Heat-bath dynamics of the antiferromagnetic Ising chain in a field

Each site of an infinite chain has a spin + or −. A configuration's weight has a factor 1/2 for each pair of equal neighbours and 6 for each + spin. At rate 1 each site is redrawn given all the others. Bound the generator's gap Δ in equilibrium.

All bounds are rounded outwards (lower ones down, upper ones up). The percentage width comes from the printed bounds, as does the percentage after “at least”, which is rounded down.

Minus the generator is H = Σhᵢ, with projectors hᵢ = 1 − (conditional average over site i). In each context, with a dot for that site, the odds of +:− are
3:2 in +·+
6:1 in +·− −·+
24:1 in −·−

Path coupling gives Δ ≥ κ if a one-site difference between two copies always heals faster, by κ, than it spreads. It spreads to a neighbour at the difference of that neighbour's two flip rates. The worst contexts, one for each net rate:
context | healing rate | spreading rates at offsets −1,1 | net
−+·+− | 1 | 18/175, 18/175 | 139/175
++·+− | 1 | 9/35, 18/175 | 16/25
++·++ | 1 | 9/35, 9/35 | 17/35
So Δ ≥ 17/35.

On 2 free sites (in parentheses) between fixed ones, the nonzero blocks of H are
+(++,+−,−+,−−)+: [[28,−14,−14,0], [−21,26,0,−5], [−21,0,26,−5], [0,−30,−30,60]]/35, eigenvalues 0, 26/35, 44/35, 2
+(++,+−,−+,−−)− (and 1 more with this spectrum): [[95,−25,−70,0], [−150,175,0,−25], [−105,0,112,−7], [0,−150,−168,318]]/175, characteristic polynomial x(x − 2)(6125x² − 12250x + 5963), eigenvalues 0, 0.837, 1.16, 2
−(++,+−,−+,−−)−: [[50,−25,−25,0], [−150,157,0,−7], [−150,0,157,−7], [0,−168,−168,336]]/175, eigenvalues 0, 157/175, 193/175, 2

On 3 free sites, the slowest blocks of H are
+(+++,++−,+−+,+−−,−++,−+−,−−+,−−−)+: [[210,−70,−70,0,−70,0,0,0], [−105,200,0,−25,0,−70,0,0], [−105,0,155,−25,0,0,−25,0], [0,−150,−150,325,0,0,0,−25], [−105,0,0,0,200,−70,−25,0], [0,−105,0,0,−105,217,0,−7], [0,0,−150,0,−150,0,325,−25], [0,0,0,−150,0,−168,−150,468]]/175, eigenvalues 0, 0.673, 1, 1.31, 1.75, …
+(+++,++−,+−+,+−−,−++,−+−,−−+,−−−)− (and 1 more with this spectrum): [[165,−25,−70,0,−70,0,0,0], [−150,245,0,−25,0,−70,0,0], [−105,0,137,−7,0,0,−25,0], [0,−150,−168,343,0,0,0,−25], [−105,0,0,0,155,−25,−25,0], [0,−105,0,0,−150,262,0,−7], [0,0,−150,0,−150,0,307,−7], [0,0,0,−150,0,−168,−168,486]]/175, eigenvalues 0, 0.712, 1, 1.28, 1.80, …

A short certificate, checked exactly, is M = {h₁,h₂} + ΣᵢΣ_P aᵢ(P) Pᵢ ≥ 0, where h = ΣP, with one projector P for each context:
context | a₁, a₂ | 1 − Σa
+·+, −·− | 0.2, 0.27 | 0.53
+·− | 0.35, 0.12 | 0.53
−·+ | 0.1, 0.37 | 0.53
The anticommutators have total weight 1 at distance 1, as in H², and farther terms commute and have products ≥ 0. So the translates of M add up to at most H² − 0.53H, and Δ ≥ 0.53.

The transfer matrix on +, − is [[6,2], [12,1]]/2. From (x + 1)(2x − 9) = 0 its top eigenvalue is 9/2, with left vector (4, 1) and right (2, 3). So P(++) = 16/33, P(+−) = 8/33, P(−+) = 8/33, P(−−) = 1/33.

Upper bounds. A test function Σₓe^(ikx)uₓ gives Δ ≤ f/S, its Dirichlet form over its variance, per site. Below, [w] is 1 where the string w occurs and 0 elsewhere. For u = spin at k = π, f sums probability × rate × |change|² over one direction of each move that contributes: +(−→+)+ 64/297 × 3/5 × 4; +(−→+)− 8/297 × 6/7 × 4; −(−→+)+ 8/297 × 6/7 × 4; −(−→+)− 1/297 × 24/25 × 4. S is the Fourier sum of the covariances at all distances, and both come from unrounded values. The best few distinct bounds from each length of string, with k the best multiple of π/2 or π/3 for each u:
u | mean | covariance at distance 0, 1, … | k | S | f | Δ ≤
spin | 5/11 | 96/121, −64/363, 128/3267 | π | 96/77 | 1376/1925 | 43/75
[++] | 16/33 | 272/1089, 32/363, −64/3267 | 2π/3 | 1264/6633 | 608/3465 | 0.921
[+−] | 8/33 | 200/1089, −64/1089, 128/9801 | π | 232/693 | 3896/17325 | 487/725
[+−+] | 64/297 | 0.169, −0.0464, 512/29403 | π | 0.3067 | 0.1812 | 0.591
[−+−] | 8/99 | 728/9801, −64/9801, 512/29403 | π | 824/6237 | 0.134 | 1.02
[++−+] | 128/891 | 0.123, −0.0206, −0.0206, 0.00774 | π | 0.1031 | 0.1083 | 1.06
Optimizing u on 2, 3, 4, 7, 9 sites (2, 4, 8, 64, 256 parameters, 0.4 s) gives Δ ≤ 43/75, 0.571199, 0.571194, 0.571194, 0.571194 at k = π.

Lower bounds. Let εₘ be the least nonzero level of m consecutive terms with the worst fixed boundary. Terms more than 1 apart commute, so their products are ≥ 0, and ‖h‖ ≤ 1. Squaring the block and adding its translates, as Knabe did, then gives Δ ≥ (mεₘ − 1)/(m − 1). Gosset and Mozgunov's weights j(m + 1 − j) on the terms give (25/21)(ε₄ − 1/5) at m = 4. More flexibly, a semidefinite program makes Σᵢⱼhᵢhⱼ/(m − |i − j|) − γΣhᵢ/m + Y⊗1 − 1⊗Y ≥ 0 on the block, where Y acts on the excited states of m − 1 terms, within each class of strings that they connect. Over all translates Y cancels and only distant products are missing, so H² ≥ γH and Δ ≥ γ.
m | largest matrix | εₘ ≥ | that boundary | Knabe | Gosset–Mozgunov | unknowns in Y | γ | seconds
2 | 4 | 26/35 | +…+ | 17/35 | 17/35 | 4 | 0.537 | 0.01
3 | 8 | 0.6726 | +…+ | 0.5089 | 0.5175 | 24 | 0.5686 | 0.01
4 | 16 | 0.6386 | +…+ | 0.518 | 0.522 | 112 | 0.571179 | 0.03
5 | 32 | 0.6195 | +…+ | 0.524 | 0.521 | – | not run | <0.01
6 | 64 | 0.6075 | +…+ | 0.529 | 0.518 | – | not run | <0.01
7 | 128 | 0.5995 | +…+ | 0.532 | 0.516 | – | not run | 0.03
8 | 256 | 0.5939 | +…+ | 0.535 | 0.513 | – | not run | 0.1

What mattered at m = 4. Each version of that inequality is limited by a worst block state (uncertified), whose products at distance 0, 1, … add up to about the best γ, in units of its energy. With Y = 0 it has 15, 35, 35, 15% of its energy on successive terms, whereas Y forces equal shares.
version | % of its energy in the leading contexts | products by distance | γ
Y = 0 | +·+: 74, +·−: 12, −·+: 12, −·−: 2 | 1.000, −0.484, 0.005, ≈0 | 0.520
no products beyond distance 1 | +·+: 70, +·−: 14, −·+: 14, −·−: 2 | 1.000, −0.447 | 0.553
full | +·+: 72, +·−: 13, −·+: 13, −·−: 2 | 1.000, −0.434, 0.005, ≈0 | 0.571179

So 0.571179 ≤ Δ ≤ 0.571194, a width of 0.0026% of the upper bound. The level ε₈ exceeds Δ by at least 3.9%.